The spinless Salpeter equation for two massless quarks in the logarithmic potential

In the continuum in three dimensions (ħ = c = 1, r in GeV⁻¹), H = 2|p| + V(r), with V = 0.75 ln r. Bound the lowest level E for ℓ = 0, 1 and 3. Gaps are relative to the kinetic energy.

Bounds are rounded outwards (lower ones down, upper ones up). Gaps and other percentages come from the printed numbers.

Two local substitutes for the root give lower bounds. One is Herbst's inequality, which in the sector ℓ is |p| ≥ C/r with C = 2Γ(ℓ/2 + 1)²/Γ(ℓ/2 + ½)². The other uses that the square root is operator monotone: for any φ(r), p² ≥ M = φ′ + (2ℓ + 2)φ/r − φ², so H ≥ V + 2√M if M ≥ 0. From above, the root lies below each tangent (p² + μ²)/(2μ), which gives a Schrödinger operator, and Ritz's method can take it exactly in momentum space. All bounds are proved in interval arithmetic. Brackets show the gap to the best bound on the other side.

For ℓ = 0, where the kinetic energy is about 0.750 (uncertified):
- With C = 2/π, V + 2C/r ≥ 1.1469, with its minimum at r ≈ 1.7, so E ≥ 1.146 (52%).
- φ = 0.99/(2 + r) gives M = 1.98/(r(2 + r)) − 1.9701/(2 + r)² and E ≥ 1.223 (41%), tightest at r ≈ 1.8.
- φ = 0.3/(2 + r) + 0.69r/(4 + r²) gives M = 0.6/(r(2 + r)) + 2.07/(4 + r²) − 0.39/(2 + r)² − 0.414r/((2 + r)(4 + r²)) − 1.8561r²/(4 + r²)² and E ≥ 1.329 (27%), tightest at r ≈ 0.44 and 2.5.
- The best φ solves a Klein–Gordon problem: a validated node count shows p² ≥ max(1.397 − V, 0)²/4, so E ≥ 1.397 (18%).
- The tangent μ = 0.37 adds 0.37 to the level of p²/0.37 + V, at most 1.2640, so E ≤ 1.634 (32%).
- The radial function e^(−0.44r) has ⟨V⟩ ≈ 0.7880 and ⟨p²⟩ = 0.1936, so Jensen's inequality would put its kinetic term below 0.8800. Its momentum density, ∝ p²/(p² + 0.1936)⁴, gives about 0.7470, so E ≤ 1.535 (18%).
- Polynomials of 4, 6 and 8 terms times e^(−0.4r) give E ≤ 1.53348, 1.53341 and 1.53339 (1.3 s).
So 1.397 ≤ E ≤ 1.53339, a gap of 18%. The last Ritz step gained under 0.1% of that.

For ℓ = 1, where the kinetic energy is about 0.750 (uncertified):
- With C = π/2, V + 2C/r ≥ 1.8243, with its minimum at r ≈ 4.2, so E ≥ 1.824 (26%).
- φ = 2.9/(5 + r) gives M = 11.6/(r(5 + r)) − 11.31/(5 + r)² and E ≥ 1.892 (17%), tightest at r ≈ 4.4.
- φ = 0.8/(5 + r) + 0.13r e^(−0.2r) gives M = 0.65e^(−0.2r) − 0.026r e^(−0.2r) + 3.2/(r(5 + r)) − 0.0169r²e^(−0.4r) − 0.208r e^(−0.2r)/(5 + r) − 1.44/(5 + r)² and E ≥ 1.961 (7.9%), tightest at r ≈ 1.2 and 6.7.
- The best φ gives E ≥ 1.991 (3.9%).
- The tangent μ = 0.37 adds 0.37 to the level of p²/0.37 + V, at most 1.7116, so E ≤ 2.082 (12%).
- The radial function r e^(−0.41r) has ⟨V⟩ ≈ 1.2784 and ⟨p²⟩ = 0.1681, so Jensen's inequality would put its kinetic term below 0.8200. Its momentum density, ∝ p⁴/(p² + 0.1681)⁶, gives about 0.7424, so E ≤ 2.021 (4.0%).
- Polynomials of 4, 6 and 8 terms times r e^(−0.4r) give E ≤ 2.02023, 2.02019 and 2.02019 (1.3 s).
So 1.991 ≤ E ≤ 2.02019, a gap of 3.9%. The last Ritz step gained under 0.1% of that.

For ℓ = 3, where the kinetic energy is about 0.750 (uncertified):
- With C = 9π/8, V + 2C/r ≥ 2.4325, with its minimum at r ≈ 9.4, so E ≥ 2.432 (13%).
- φ = 6.9/(10 + r) gives M = 55.2/(r(10 + r)) − 54.51/(10 + r)² and E ≥ 2.474 (7.4%), tightest at r ≈ 9.9.
- φ = 1.6/(10 + r) + 0.074r e^(−0.1r) gives M = 0.666e^(−0.1r) − 0.0074r e^(−0.1r) − 0.005476r²e^(−0.2r) + 12.8/(r(10 + r)) − 0.2368r e^(−0.1r)/(10 + r) − 4.16/(10 + r)² and E ≥ 2.506 (3.1%), tightest at r ≈ 12.
- The best φ gives E ≥ 2.5231 (0.85%).
- The tangent μ = 0.37 adds 0.37 to the level of p²/0.37 + V, at most 2.19384, so E ≤ 2.5639 (5.4%).
- The radial function r³ e^(−0.4r) has ⟨V⟩ ≈ 1.77284 and ⟨p²⟩ = 0.16, so Jensen's inequality would put its kinetic term below 0.80000. Its momentum density, ∝ p⁸/(p² + 0.16)¹⁰, gives about 0.75685, so E ≤ 2.5297 (0.88%).
- Polynomials of 4, 6 and 8 terms times r³ e^(−0.4r) give E ≤ 2.529447, 2.529439 and 2.529438 (1.4 s).
So 2.5231 ≤ E ≤ 2.529438, a gap of 0.85%. The last Ritz step gained under 0.1% of that.

The step from ℓ = 0 to ℓ = 1 is therefore between 0.45 and 0.63 GeV.